How many s, p, d and f electrons does Xe⁹⁺ have?

Xe⁹⁺ (rhodium-like xenon) has 45 electrons and a fixed nucleus, with H = Σᵢ(−½∇ᵢ² − 54/rᵢ) + W (continuum, nonrelativistic, atomic units), where W sums 1/rᵢⱼ over 990 pairs. Let n count the electrons with orbital angular momentum l. Bound ⟨n⟩ in an exact ground state, of energy E.

Bounds are rounded outwards (lower ones down, upper ones up). The gap and percentages come from the printed numbers.

The Hartree–Fock determinant [Kr] 4d⁹ ²D gives E ≤ −7210. So for any number t, a lower bound L on H + tn gives, in the ground state, t⟨n⟩ ≥ L − E ≥ L + 7210. Smearing the 45 electrons to Gaussians of width s lowers their repulsion, and their difference from a screening charge (charges q shaped like exp(−r²/a²)) has a positive Coulomb energy. Dropping that square gives Onsager's inequality W ≥ Σᵢu(rᵢ) − D, with u(r) = maxₛ[Σq erf(r/√(a² + s²))/r − 1/(√(2π)s)] and D = ΣΣqq′/√(π(a² + a′²)). That leaves independent electrons, whose lowest levels we add up. At t = 0, (q, a) = (1.8, 0.028), (6, 0.081), (16.7, 0.22), (20.3, 0.65) gives D ≤ 2590.18 (the unrounded sum of self-energies near 46.2, 177, 506, 253 and cross terms near 142, 153, 63.4, 482, 210, 557). At a few radii, with one term for each Gaussian and the smeared electron's self-energy last, adding the terms as rounded:

r | best s | u(r) | screened charge 54 − ru
0.02 | 0.020 | 53 + 80 + 85 + 35 − 20 = 233 | 49.3
0.05 | 0.029 | 33.1 + 70.7 + 83.5 + 35.1 − 13.8 = 208.6 | 43.6
0.1 | 0.045 | 17.9 + 52.4 + 78.7 + 34.9 − 8.9 = 175.0 | 36.5
0.2 | 0.074 | 9.0 + 29.7 + 64.9 + 34.0 − 5.4 = 132.2 | 27.6
0.5 | 0.17 | 3.60 + 12.00 + 33.03 + 28.72 − 2.35 = 75.00 | 16.5
1 | 0.34 | 1.80 + 6.00 + 16.69 + 19.21 − 1.17 = 42.53 | 11.5
2 | 0.83 | 0.90 + 3.00 + 8.34 + 10.08 − 0.48 = 21.84 | 10.3

Lower bounds on the filled levels of −½∇² − 54/r + u are 1s² −1231.83, 2s² −194.49, 2p⁶ −184.43, 3s² −45.20, 3p⁶ −40.77, 3d¹⁰ −32.31, 4s² −12.86, 4p⁶ −11.21, 4d⁹ −8.27, so E ≥ −4784.75 − 2590.18 ≥ −7375. That gap, 165 or 2.3% of the upper bound's size, gets divided by t, so t can't be small, while a large t distorts the atom.

The term tn shifts every level of one l by t, so t > 0 bounds the count from below and t < 0 from above. Each time the screening is refitted and the levels are refilled. An l that the determinant leaves empty is only lowered. The table has the best t of a round series, and, if that gives information, a smaller and a larger one.

l | t | L | count
s | 100 | −6880 | ≥ 3.3
s | 200 | −6489 | ≥ 3.6
s | 500 | −5888 | ≥ 2.6
s | −10 | −7481 | ≤ 27.1
s | −20 | −7657 | ≤ 22.4
s | −50 | −8348 | ≤ 22.8
p | 20 | −7101 | ≥ 5.4
p | 50 | −6809 | ≥ 8.0
p | 100 | −6509 | ≥ 7.0
p | −20 | −7880 | ≤ 33.5
p | −50 | −8790 | ≤ 31.6
p | −100 | −10772 | ≤ 35.7
d | 15 | −7194 | ≥ 1.0
d | 30 | −7046 | ≥ 5.4
d | 70 | −7009 | ≥ 2.8
d | −20 | −7850 | ≤ 32.0
d | −50 | −8689 | ≤ 29.6
d | −100 | −10426 | ≤ 32.2
f | −15 | −7535 | ≤ 21.7
f | −30 | −7790 | ≤ 19.4
f | −70 | −8850 | ≤ 23.5

With the s levels lowered by 20, (q, a) = (2.6, 0.033), (9.3, 0.11), (19.3, 0.31), (11.1, 2.3) gives D ≤ 2099.96 and, per electron, the lower bounds 1s² −1266.63, 2s² −228.63, 2p⁶ −198.69, 3s² −77.98, 3p⁶ −53.65, 3d¹⁰ −45.44, 4s² −42.87, 5s² −31.17, 6s² −26.09, 7s² −23.67, 8s² −22.44, 9s² −21.75, 10s² −21.32, 4p³ −21.13, so H + tn ≥ −5556.93 − 2099.96 ≥ −7657. Compared with t = 0, the filling has 2 more in 5s, 2 more in 6s, 2 more in 7s, 2 more in 8s, 2 more in 9s and 2 more in 10s, with 3 fewer in 4p and 9 fewer in 4d. Hence the s count is ≤ (−7657 + 7210)/(−20) ≤ 22.4.

With the p levels lowered by 50, (q, a) = (2.8, 0.033), (8.8, 0.11), (14.9, 0.32), (17.4, 1.5) gives D ≤ 1900.87 and, per electron, the lower bounds 1s² −1256.60, 2p⁶ −259.30, 2s² −218.98, 3p⁶ −109.86, 4p⁶ −72.38, 3s² −63.92, 5p⁶ −59.68, 6p⁶ −54.73, 7p⁶ −52.78, 3d³ −52.56, so H + tn ≥ −6889.06 − 1900.87 ≥ −8790. Compared with t = 0, the filling has 6 more in 5p, 6 more in 6p and 6 more in 7p, with 7 fewer in 3d, 2 fewer in 4s and 9 fewer in 4d. Hence the p count is ≤ (−8790 + 7210)/(−50) ≤ 31.6.

With the d levels lowered by 50, (q, a) = (2.5, 0.033), (11.1, 0.12), (13.6, 0.33), (17.1, 1.1) gives D ≤ 2133.10 and, per electron, the lower bounds 1s² −1251.24, 2s² −210.15, 2p⁶ −200.65, 3d¹⁰ −95.05, 4d¹⁰ −64.64, 3s² −57.17, 5d¹⁰ −55.83, 6d³ −53.12, so H + tn ≥ −6555.58 − 2133.10 ≥ −8689. Compared with t = 0, the filling has 1 more in 4d, 10 more in 5d and 3 more in 6d, with 6 fewer in 3p, 2 fewer in 4s and 6 fewer in 4p. Hence the d count is ≤ (−8689 + 7210)/(−50) ≤ 29.6.

Taking the best rows, and that each count lies between 0 and 45:

l | determinant | certified
s | 2 + 2 + 2 + 2 | 3.6 to 22.4
p | 6 + 6 + 6 | 8.0 to 31.6
d | 10 + 9 | 5.4 to 29.6
f | 0 | 0.0 to 19.4

The lower bounds account for 17.0 of the 45 electrons, or 38%. The table shows a positive mean count for s, p and d, and leaves that open for f.